Casimir inequalities for a spin-½ Heisenberg strip with five sites, one square and one hexagon per cell

Each cell n ∈ ℤ has spins aₙ, bₙ, cₙ, dₙ and fₙ of length ½ (ħ = 1), and

H = Σₙ [aₙ·bₙ + bₙ·fₙ + aₙ·dₙ + dₙ·fₙ + bₙ·cₙ + cₙ·aₙ₊₁ + fₙ·cₙ₊₁].

Bound the ground-state energy per cell, e, in exact rationals by adding angular momenta.

Bounds and percentage ranges are rounded outwards (lower ends down, upper ends up), but a fraction's decimal after ≈ is rounded to the nearest. The gap and percentages come from the printed bounds.

Averaged over n, let x = ⟨aₙ·bₙ + bₙ·fₙ⟩/2, y = ⟨aₙ·dₙ + dₙ·fₙ⟩/2, z = ⟨bₙ·cₙ⟩ and u = ⟨cₙ·aₙ₊₁ + fₙ·cₙ₊₁⟩/2, so that e = 2x + 2y + z + 2u. A block here is two groups of spins, with one coupling inside each and one between them. The pairs in a group of total length A add up to [A(A + 1) − Σs(s + 1)]/2, and groups of lengths A ≥ B have a scalar product in [−B(A + 1), AB]. A block's lowest level, averaged over its images under the lattice's symmetries, is a linear inequality on the means, and a linear program combines these.

Single bonds give x ≥ −3/4, y ≥ −3/4, z ≥ −3/4 and u ≥ −3/4, so e ≥ −3/2 − 3/2 − 3/4 − 3/2 = −21/4 = −5.25.

Blocks of three spins:
- b₁·(a₁ + f₁) ≥ −½×(1 + 1), so x ≥ −1/2 (the last optimum had −3/4).
- d₁·(a₁ + f₁) ≥ −½×(1 + 1), so y ≥ −1/2 (was −3/4).
- c₂·(f₁ + b₂) ≥ −½×(1 + 1), so z + u ≥ −1 (was −3/2).
- c₂·(f₁ + a₃) ≥ −½×(1 + 1), so u ≥ −1/2 (was −3/4).
Then e = 2x + 2y + (z + u) + u ≥ −1 − 1 − 1 − 1/2 = −7/2 = −3.5. An optimal point is x = −1/2, y = −1/2, z = −1/2, u = −1/2.

Blocks of four spins:
- f₁·(b₁ + d₁ + c₂) ≥ −½×(3/2 + 1), so x + y + u ≥ −5/4 (was −3/2).
- b₁·(a₁ + c₁ + f₁) ≥ −½×(3/2 + 1), so 2x + z ≥ −5/4 (was −3/2).
- c₂·(f₁ + b₂ + a₃) ≥ −½×(3/2 + 1), so z + 2u ≥ −5/4 (was −3/2).
Then e = (x + y + u) + (1/2)(2x + z) + y + (1/2)(z + 2u) ≥ −5/4 − 5/8 − 1/2 − 5/8 = −3. An optimal point is x = −3/8, y = −1/2, z = −1/2, u = −3/8. Such blocks of five or six gain nothing in x, y, z and u alone.

All two-group blocks of up to six among seven consecutive spins (ordered a₁, b₁, c₁, d₁, f₁, a₂, …), with 21 unknowns, stay at −3.

From above, take products of blocks in which two groups at full length are coupled to their least total spin. The projection theorem gives the moments, and a bond between blocks has their product. Periods of 1 and 2 cells were searched.
- Single spins, repeated every two cells: point a₁, c₁, f₁, b₂, d₂ up and b₁, d₁, a₂, c₂, f₂ down. Then x = −1/4, y = −1/4, z = −1/4 and u = −1/4, so e ≤ −7/4 = −1.75.
- Pairs, repeated every two cells: couple a₁ with b₁ to a singlet, so that ⟨a₁·b₁⟩ = −3/4; likewise c₁ with a₂; likewise d₁ with f₁; likewise b₂ with c₂; likewise d₂ with f₂. Then x = (−3/4 + 3×0)/4 = −3/16, y = (−2×3/4 + 2×0)/4 = −3/8, z = (0 − 3/4)/2 = −3/8 and u = (−3/4 + 3×0)/4 = −3/16, so e ≤ −15/8 = −1.875.
- Up to five spins, repeated every two cells: couple a₁ + c₁ + f₁ (spin 3/2) with b₁ + d₁ (spin 1) to total spin ½, pointing up, so that, for example, ⟨a₁·b₁⟩ = −5/12, ⟨aᶻ₁⟩ = 5/18 and ⟨bᶻ₁⟩ = −1/6; likewise a₂ + c₂ + f₂ with b₂ + d₂, pointing down. Then x = −5/12, y = −5/12, z = −5/12 and u = −25/324, so e ≤ −725/324 ≈ −2.2377.

Numerically, locally translation-invariant density matrices on 11 spins certify e ≥ −2.754 (0.8 s for the best cluster tried), and a matrix-product state of bond dimension 32 certifies e ≤ −2.673 (1 s). The gap between the rational bounds −3 and −725/324 is 0.762, about 29% of |e| ≈ 2.673. By the numerical bounds, the rational lower bound's own error is 32 to 43% of that gap.

The matrix-product state has x = −0.374, y = −0.448, z = −0.385 and u = −0.322 (uncertified). Its excess over −3 is the sum of each inequality's slack times its multiplier:

inequality | slack | multiplier | product
x + y + u ≥ −5/4 | 0.106 | 1 | 0.106
2x + z ≥ −5/4 | 0.117 | 1/2 | 0.059
y ≥ −1/2 | 0.052 | 1 | 0.052
z + 2u ≥ −5/4 | 0.221 | 1/2 | 0.111

These products, from the rounded means, add up to 0.328.

With coupling J on the u bonds, e = 2x + 2y + z + 2Ju. The inequalities above give:

J | optimal x, y, z, u | e ≥
0 to 2 | −3/8, −1/2, −1/2, −3/8 | −9/4 − (3/4)J
2 to 4 | −1/4, −1/2, −1/4, −1/2 | −7/4 − J